Combining N-representability conditions on a budget: 8 electrons in 6 orbitals of fulminic acid with its C–N–O angle at 80°

Fulminic acid (CHNO, SMILES C#[N+][O-]), with its C–N–O angle set to 80°. It lies in the xy plane. Bond lengths in Å: C–N 1.15; N–O 1.18. We keep 8 electrons in 6 localized RHF/6-31G* orbitals, and freeze the other 14. Filled in the mean field: 1 = σ(N–O), 2 = πz(C–N), 3 = pz(O), 4 = p(C) + p(O). Empty: 5 = πz*(C–N), 6 = σ*(N–O).

H = Σ h_pq E_pq + ½ Σ (pq|rs)(E_pq E_rs − δ_qr E_ps), where E_pq = a_p†a_q + b_p†b_q, and a and b annihilate up and down electrons. Our bounds are for this finite model, defined by these rounded integrals, with h_pq = h_qp, (pq|rs) = (qp|rs) = (rs|pq) and all others zero. Repulsion integrals under 8 were replaced by their mean field. All energies are in millihartree.
h11 = −5615, h22 = −3503, h33 = −4492, h44 = −4424, h55 = −3198, h66 = −3831, h14 = 23, h16 = 373, h23 = −276, h25 = 280, h35 = −184, h46 = −58
(11|11) = 890, (11|22) = 483, (11|33) = 653, (11|44) = 620, (11|55) = 510, (11|66) = 785, (22|22) = 539, (22|33) = 359, (22|44) = 388, (22|55) = 529, (22|66) = 466, (33|33) = 772, (33|44) = 623, (33|55) = 379, (33|66) = 620, (44|44) = 654, (44|55) = 400, (44|66) = 574, (55|55) = 554, (55|66) = 508, (66|66) = 770
(12|12) = 20, (13|13) = 58, (14|14) = 73, (15|15) = 17, (16|16) = 179, (23|23) = 10, (25|25) = 152, (26|26) = 16, (34|34) = 30, (35|35) = 27, (36|36) = 32, (45|45) = 8, (46|46) = 38, (56|56) = 25
(11|14) = −51, (11|16) = −36, (11|23) = 40, (11|25) = −98, (11|35) = 20, (22|14) = 15, (22|16) = 64, (22|23) = 10, (22|25) = −18, (22|35) = −34, (22|46) = −26, (33|14) = −24, (33|16) = −144, (33|23) = 12, (33|25) = −39, (33|35) = 82, (33|46) = 38, (44|14) = 12, (44|16) = −111, (44|23) = 9, (44|35) = 50, (44|46) = 21, (55|16) = 77, (55|23) = 15, (55|25) = −53, (55|35) = −33, (55|46) = −29, (66|14) = −60, (66|16) = −10, (66|23) = 33, (66|25) = −126, (66|35) = 21
(12|13) = 20, (12|15) = −12, (12|26) = 15, (12|45) = 8, (12|56) = −19, (13|26) = 11, (13|36) = −33, (13|45) = 8, (13|56) = −20, (14|16) = −13, (14|25) = 43, (14|46) = −27, (15|26) = −14, (15|36) = −8, (15|56) = 17, (16|23) = 13, (16|25) = −57, (16|35) = −48, (16|46) = −43, (23|25) = −29, (25|46) = 10, (26|56) = −19, (35|46) = 13

What is the best lower bound on the energy E of the lowest singlet that we can find, if the conditions that we add to P, Q and G may cost 2500 in all? The variational 2-RDM (two-electron reduced density matrix) lower bound, or bootstrap, is a semidefinite program. Its unknowns are the one- and two-body moments (expectation values), and it minimizes ⟨H⟩ under conditions that the true state meets. The moments that it finds, the minimizer, need not be those of any state. They can be taken real, and averaged over spin rotations and the changes of orbitals' signs that leave H unchanged. We start with the sum rules ⟨N⟩ = 8, ⟨E_pq N⟩ = 8⟨E_pq⟩ and ⟨S²⟩ = 0, and with ⟨O†O⟩ ≥ 0 for every O that removes two electrons (the P condition), adds two (Q) or moves one (G).

For orbital 1, say, n1 = E11, m1 = 2 − n1, S1 is its spin, and d1 projects on double occupation. A configuration lists the number of electrons in each orbital. The upper bound comes from a trial state, here the lowest singlet eigenvector, at −21141.276. Its main configurations, with their weights rounded down, are 222200 95.2%, 202220 3.5%, 211220 0.40%, 022202 0.27%, 121211 0.13%, 112211 0.12%. Numbers are computed in floating point unless they are called proved. Proved bounds are rounded outwards. Unproved energies and gains can be off by 1 in their last digit, as we round them so that they add up. Working uses the printed numbers, an expectation value given without working uses the unrounded moments, and a 0 may be a small number rounded.

P, Q and G give −21142.647, which leaves a gap of 1.371. We show a few of the moments, rounded, in units of 10⁻⁴. We mostly pick ones that differ a lot from the trial state's, or that a test below depends on.
moment | meaning | trial state | minimizer
n5 | electrons in πz*(C–N) | 841 | 863
m1m2 | holes in σ(N–O) times holes in πz(C–N) | 20 | 39
m2n6 | holes in πz(C–N) times electrons in σ*(N–O) | 23 | 50
n5n6 | electrons in πz*(C–N) times electrons in σ*(N–O) | 41 | 81
E61² | a pair from σ(N–O) to σ*(N–O) | −1074 | −1113
E21E65 | electrons from σ(N–O) to πz(C–N) and from πz*(C–N) to σ*(N–O) | 126 | 197
E51E62 | electrons from σ(N–O) to πz*(C–N) and from πz(C–N) to σ*(N–O) | −33 | 211
Against the trial state, the minimizer changes the terms of H that move no electrons by +2.19. Among the others, it saves most on moving two electrons from σ(N–O) and πz(C–N) to πz*(C–N) and σ*(N–O) (−0.93), then a pair from σ(N–O) to σ*(N–O) (−0.71), then a pair from πz(C–N) to πz*(C–N) (−0.60).

Erdahl's T1 condition is ⟨O†O + OO†⟩ ≥ 0 for any sum O of products of three annihilators. The three-body terms cancel. T2 is like T1, but for products of a creator followed by two annihilators. The negative eigenvalues of the whole T1 matrix, over spin orbitals, add up to −111 in those units, with most weight on products of the orbitals 256 (15%), 255 (10%), 126 (9%) and 355 (9%). Those of T2 add up to −856, led by 5†16 (5%), 2†25 (5%), 1†25 (5%) and 2†26 (4%).

To find the numbered tests, we scan thousands of simple inequalities at the minimizer, and pick a few that it breaks, favouring short ones with a large estimated gain.

(1) This tests the amplitude for moving two electrons from σ(N–O) and πz*(C–N) to πz(C–N) and σ*(N–O) with the T2 operators u = E26a1, v = E21a6 and w = E56a6, writing (u,v) for ⟨u†v + vu†⟩.
(u,u) = ⟨m1 − ½ m1m2 − ½ m1n6 + ½ m2n6 − 2 S2·S6⟩ = 99 − ½(39) − ½(176) + ½(50) − 2(7) = 2.5
(v,v) = ⟨m1 − ½ m1m2 − ½ m1n6 + ½ m2n6 − 2 S1·S2⟩ = 99 − ½(39) − ½(176) + ½(50) − 2(−10) = 36.5
(w,w) = ⟨½ n5 + d6 − ½ n5n6⟩ = ½(863) + 49 − ½(81) = 440
(u,v) = ⟨−½ m1 + ¼ m1m2 + ¼ m1n6 − ¼ m2n6 + S1·S2 − S1·S6 + S2·S6⟩ = −½(99) + ¼(39) + ¼(176) − ¼(50) + (−10) − (−17) + 7 = 5.75
(u,w) = ⟨−½ E21E65 − ½ E61E25⟩ = −½(197) − ½(−131) = −33
(v,w) = ⟨½ E21E65⟩ = ½(197) = 98.5
For O = 5u − 3v + w, (O,O) = 25(2.5) + 9(36.5) + 440 − 30(5.75) + 10(−33) − 6(98.5) = −262.5, which is impossible. The trial state gives 332. Mixing in 262.5/594.5 ≈ 44% of the trial state would repair it, so alone it can close at most that much of the gap.

T2′ extends T2 by letting each of its two squares add its own single annihilators, on any of the same orbitals, to O. Braces limit O to some orbitals. Three sets in braces give the orbitals for each of O's three factors. Doublet or quartet limits O to that spin. We can ask that a few orbitals have a positive reduced density matrix, with only the electron numbers and spins that the other orbitals can complete. Its higher moments are new unknowns, shared with any other condition on those orbitals.
A condition's cost is its number of Lagrange multipliers: one for an equation or inequality, and r(r + 1)/2 for each spin block with r rows, which makes 2034 for P, Q and G. Its least eigenvalue is that of its matrix at the current minimizer, in the moments' units, with a row for each distinct product of operators. Its gain is the rise in the bound when we add it and solve again. A density matrix has a row for each allowed state. Higher moments are chosen to make the least eigenvalue as large as possible, even where kept conditions share them.
These are the candidates, each tried on its own. Some come from the tests. The others are of types drawn at random, with any orbitals picked from many choices for a large estimated gain, at this minimizer or at the one with another candidate added.
condition | cost | least eigenvalue | gain
(a) (1) alone | 1 | – | 0.015
(b) T2′ on {2,5}†{1,6}{1,4,6} | 372 | −6.6 | 0.247
(c) T2 on {2,3,5} | 423 | −3.4 | 0.065
(d) density matrix of {1,4,5,6} | 507 | −0.25 | 0.316
(e) T1 on {1,2,3,5,6} | 875 | −9.1 | 0.370
(f) quartet T2 on {1,2,3,5,6} | 1275 | −11 | 0.785
(g) quartet T2 on {1,2,4,5,6} | 1275 | −7.6 | 0.709

Do the gains add? We try some pairs.
conditions | cost | sum of their gains | gain together
(a) and (b) | 373 | 0.262 | 0.247
(a) and (g) | 1276 | 0.724 | 0.709
(b) and (d) | 879 | 0.563 | 0.435
(b) and (f) | 1647 | 1.032 | 0.820
(b) and (g) | 1647 | 0.956 | 0.709
(c) and (d) | 930 | 0.381 | 0.383
(c) and (g) | 1698 | 0.774 | 0.714
(d) and (e) | 1382 | 0.686 | 0.669
(d) and (f) | 1782 | 1.101 | 0.931
(d) and (g) | 1782 | 1.025 | 0.749
(e) and (f) | 2150 | 1.155 | 0.785
(f) and (g) | 2550 | 1.494 | 0.942
Of these pairs, (f) and (g) overlap most, by 0.552. No pair gains much more than its parts.

These are all the combinations that fit the budget and leave no room for another candidate.
conditions | cost | sum of their gains | gain together
(a), (b), (c), (d) and (e) | 2178 | 1.013 | 0.697
(a), (b), (c) and (f) | 2071 | 1.112 | 0.820
(a), (b), (c) and (g) | 2071 | 1.036 | 0.716
(a), (b), (d) and (f) | 2155 | 1.363 | 0.945
(a), (b), (d) and (g) | 2155 | 1.287 | 0.749
(a), (c), (d) and (f) | 2206 | 1.181 | 0.931
(a), (c), (d) and (g) | 2206 | 1.105 | 0.759
(a), (e) and (f) | 2151 | 1.170 | 0.785
(a), (e) and (g) | 2151 | 1.094 | 0.792
We keep (a), (b), (d) and (f). Adding up the separate gains would have made the same choice.

The gap is now 0.426. What is still wrong with the minimizer?
moment | meaning | trial state | minimizer
m3 | holes in pz(O) | 79 | 82
n5 | electrons in πz*(C–N) | 841 | 851
n6 | electrons in σ*(N–O) | 116 | 120
E61² | a pair from σ(N–O) to σ*(N–O) | −1074 | −1090
E51E62 | electrons from σ(N–O) to πz*(C–N) and from πz(C–N) to σ*(N–O) | −33 | 18
Against the trial state, the minimizer changes the terms of H that move no electrons by +1.05. Among the others, it saves most on moving a pair from σ(N–O) to σ*(N–O) (−0.30), then two electrons from σ(N–O) and πz(C–N) to πz*(C–N) and σ*(N–O) (−0.24), then a pair from πz(C–N) to πz*(C–N) (−0.21).

The negative eigenvalues of T1 add up to −8, led by 156 (15%), 166 (15%), 256 (11%) and 366 (11%). Those of T2 add up to −124, led by 1†36 (4%), 2†25 (3%), 3†16 (3%) and 1†16 (3%).

Leaving out each addition in turn would lose 0.000, 0.014, 0.125 and 0.510. So (1) could now be dropped. For comparison, P, Q and G would leave 0.524 with all of T1 at a cost of 2695, or 0.021 with all of T2′ at a cost of 30201.

For the conditions that we kept, the Lagrange multipliers write H as a constant plus terms with nonnegative expectation values (a sum-of-squares certificate, too long to print). Rounding them and the trial state, checking in exact arithmetic and rounding the result outwards proves −21141.703 ≤ E ≤ −21141.276.
Evaluating the certificate in the trial state shows where the remaining gap is, rounded so as to add up: 0.013 in P, 0.098 in Q, 0.127 in G, 0.034 in T2′ on {2,5}†{1,6}{1,4,6}, 0.039 in the density matrix of {1,4,5,6} and 0.115 in quartet T2 on {1,2,3,5,6}. The other condition has under 0.001.